A strict-correlation bound on the ground state of three electrons hopping on 8 sites in a row

A finite lattice model has three spin-polarized electrons, at most one per site. The sites are at A 0, B 1, C 2, D 3, E 4, F 5, G 6, H 7. The gate-screened pair energy 120(1/r − 1/√(r² + 4)) is rounded to w = 66, 18, 7, 3, 2, 1, 1 at distances r = 1, 2, 3, 4, 5, 6, 7. An attraction −w to each of C and E (−90 on the site itself) gives the rounded site energies v = A −21, B −73, C −108, D −132, E −108, F −73, G −21, H −9. With n_i counting the particles on site i, the Hamiltonian is Ĥ = T + Σ v_i n_i + W, where W is the total repulsion and T hops with amplitude −t = −10 along the bonds AB, BC, CD, DE, EF, FG, GH. E₀ is its lowest eigenvalue.

Bounds are rounded outwards (lower ones down, upper ones up). Gaps come from the printed numbers.

The pair energies are
   B  C  D  E  F  G  H
A 66 18  7  3  2  1  1
B    66 18  7  3  2  1
C       66 18  7  3  2
D          66 18  7  3
E             66 18  7
F                66 18
G                   66

Upper bounds. Without hopping, the best configuration (list of occupied sites) is BDF, with repulsion 18 + 3 + 18 = 39 and site energy −278, so E₀ ≤ −239. A trial vector from diagonalizing 56 states gives E₀ ≤ −254.88, with ⟨n⟩ = A 0.04, B 0.82, C 0.17, D 0.94, E 0.16, F 0.81, G 0.05, H 0.002 (rounding makes them total 2.99). Gaps are relative to the 15.88 that hopping gains.

Lower bounds. For any potential u, Ĥ = (T + Σ (v_i + u_i) n_i) + (W − Σ u_i n_i). The first part describes free fermions, and is at least the sum of its lowest filled levels, which are rounded down here. The second is classical, and is at least its minimum over the 56 configurations.
1. Take u = 0. The filled levels sum to −138.83 − 110.74 − 104.16 = −353.73. The classical minimum is 11, at ADH (tied with AEH). So E₀ ≥ −342.73 (gap 553%).
2. Take u = −v, which leaves bare hopping. The filled levels sum to −18.80 − 15.33 − 10.00 = −44.13. The classical minimum is 39 − 278 = −239, at BDF. So E₀ ≥ −283.13 (gap 178%).
3. Take the mean field of the trial occupations, Σ_{j≠i} w_ij ⟨n_j⟩, rounded and shifted: u = (43, 11, 103, 29, 102, 12, 42, 0). The filled levels sum to −105.06 − 64.77 − 63.86 = −233.69. The classical minimum is 39 − 248 = −209, at ACE. So E₀ ≥ −442.69 (gap 1183%).
4. Maximize over u, which is Kohn–Sham theory with the strictly correlated functional, and round: u = (12, 46, 91, 103, 89, 43, 12, 0). The filled levels sum to −42.54 − 37.39 − 31.55 = −111.48. The classical minimum is 39 − 192 = −153, at ACE (tied with BDF, CEG and CEH). So E₀ ≥ −264.48 (gap 60%).

Before u is rounded, mixtures of the free ground states and of the classical minima share one density, A 0.11, B 0.74, C 0.26, D 0.74, E 0.26, F 0.74, G 0.13, H 0.02 (uncertified). The determinant of the filled levels is itself a trial state, with energy at most −246.7. The gap of 9.60 has two sources: the trial vector lies 4.06 above step 4's sum of levels and 5.54 above its classical minimum. Eight of the vector's likeliest configurations are
configuration | repulsion W | Σu | W − Σu above its minimum | probability
BDF | 18 + 3 + 18 = 39 | 192 | 0 | 0.634
CDF | 66 + 7 + 18 = 91 | 237 | 7 | 0.108
BDE | 18 + 7 + 66 = 91 | 238 | 6 | 0.107
BDG | 18 + 2 + 7 = 27 | 161 | 19 | 0.034
ADF | 7 + 2 + 18 = 27 | 158 | 22 | 0.031
BEF | 7 + 3 + 66 = 76 | 178 | 51 | 0.016
BCF | 66 + 3 + 7 = 76 | 180 | 49 | 0.015
CDE | 66 + 18 + 66 = 150 | 283 | 20 | 0.013

Changing the hopping, with u optimized anew and each gap relative to that hopping's gain:
t | E₀ ≥, with u = 0 | E₀ ≥, best u | E₀ ≤ | gap
1 | −337.1 | −239.434 | −239.199 | 118%
5 | −338.5 | −247.74 | −243.63 | 89%
10 | −342.8 | −264.48 | −254.88 | 60%
15 | −349.9 | −283.25 | −269.65 | 44%
50 | −455.7 | −424.57 | −404.84 | 12%
100 | −659.1 | −636.76 | −618.91 | 4.7%